Ground-state bootstrap of a Kerr oscillator and one linear mode

Bosonic modes a and b have, with no cut-off on the number of quanta,
  H = a†²a² − 3a†a + 4b†b + (a†²b + b†a²).
Bound its lowest eigenvalue E₀ on both sides.

Bounds, including derived ones, are rounded outwards (lower ones down, upper ones up). Widths, growth factors and percentages come from the printed numbers.

H conserves a†a + 2b†b. Means are taken in a ground state, averaged over all phase rotations that fix H and complex conjugation, so they are real. The equations of motion are
  [a, H] = 2a†a² + 2a†b − 3a
  [b, H] = a² + 4b
Stationarity, ⟨[O, H]⟩ = 0, gives
  O = b†a²: 4⟨a†b†a³⟩ − ⟨a†²a²⟩ + 4⟨a†b†ab⟩ − 8⟨b†a²⟩ + 2⟨b†b⟩ = 0
No operator lowers the ground energy, so ⟨O†[H, O]⟩ ≥ 0:
  O = a: −2⟨a†²a²⟩ − 2⟨b†a²⟩ + 3⟨a†a⟩ ≥ 0
  O = a†: 2⟨a†²a²⟩ + 2⟨b†a²⟩ + ⟨a†a⟩ − 3 ≥ 0
  O = b: −⟨b†a²⟩ − 4⟨b†b⟩ ≥ 0
  O = b†: ⟨b†a²⟩ + 4⟨b†b⟩ + 4 ≥ 0
  O = a†a: −4⟨b†a²⟩ ≥ 0
  O = a†b: 2⟨a†²b†a²b⟩ − ⟨a†b†a³⟩ + 2⟨b†²a²b⟩ − 3⟨a†b†ab⟩ − ⟨b†a²⟩ − 7⟨b†b⟩ ≥ 0

A product of two consecutive integers is nonnegative, so it may be subtracted:
  H − 0.75(a†a − 2)(a†a − 3) = 0.25a†²a² + (a†²b + b†a²) + 4b†b − 4.5
This equals −4.5 + 4(0.25a†² + b†)(0.25a² + b).
So E₀ ≥ −4.5. With squares only, the optimum has ⟨(a†a − 2)(a†a − 3)⟩ = −0.25, which no whole number of quanta allows. Imposing (a†a − 1)(a†a − 2) ≥ 0 and (a†a − 2)(a†a − 3) ≥ 0, chosen near the mean number of quanta that diagonalization gives, closes 42% of its distance from the best upper bound found below.

By themselves, squares O†O with O above weight 2 add nothing, since their leading terms can't cancel. They count in the rows that impose both ⟨O†O⟩ ≥ 0 and ⟨O†[H, O]⟩ ≥ 0, which do not use the products. The weights are 1 for a and 2 for b. The table has the least and greatest ⟨H⟩ that the constraints allow, for all O up to a weight, from exactly checked semidefinite duals. The width between them is relative to 1.24, the best upper bound's gain over the best coherent state, whose energy is about −3.

constraints | free moments | lower | upper | width | seconds
squares only | 4 | −4.688 | none | — | 0.03
squares and such products | 4 | −4.501 | none | — | 0.04
both, weight 2 | 5 | −4.688 | −1.12 | 2.9 | 0.09
both, weight 3 | 9 | −4.688 | −3.24 | 1.2 | 0.1
both, weight 4 | 13 | −4.263 | −3.52 | 0.60 | 0.2
both, weight 5 | 19 | −4.24264069 | −4.24264068 | 8.1×10⁻⁹ | 0.4

A trial state with 30 oscillator states a mode gives E₀ ≤ −4.24264068. With constraints left out at weight 4, each bound's distance from the opposite end of the best interval, [−4.24264069, −4.24264068], grows by the factor in brackets:

restriction | lower | upper
O above weight 2 only annihilates | −4.69 (×22) | −1.12 (×4.3)
O above weight 2 has at most one creation operator | −4.49 (×12) | −2.04 (×3.0)
no O above weight 2 mixes modes | −4.69 (×22) | −1.12 (×4.3)
⟨O†[H, O]⟩ ≥ 0 only to weight 3, stationarity kept | −4.321 (×3.8) | −3.31 (×1.3)
⟨O†O⟩ only to weight 3 | −4.687 (×22) | −3.26 (×1.4)

With ⟨H⟩ at most the trial state's energy, the constraints bound other means, beside uncertified values.

mean of | certified at weight 4 | an optimum with squares only
a†a | [1.94, 2.38] | 2.50
b†b | [0.028, 0.124] | 0.23
a†²a² | [1.9, 3.7] | 3.75
a†b†ab | [−0.01, 0.14] | not fixed

The best coherent state, rounded to a = 1.4 and b = −0.5, gives E₀ ≤ −2.998. On the Fock states |0, 1⟩, |2, 0⟩,
  H = [4, √2; √2, −4],
and the vector (−0.17, 1) gives E₀ ≤ −4.24262. The ratio ⟨a†²a²⟩/⟨a†a⟩² is in [0.33, 0.99], so the number distribution is narrower than Poisson's.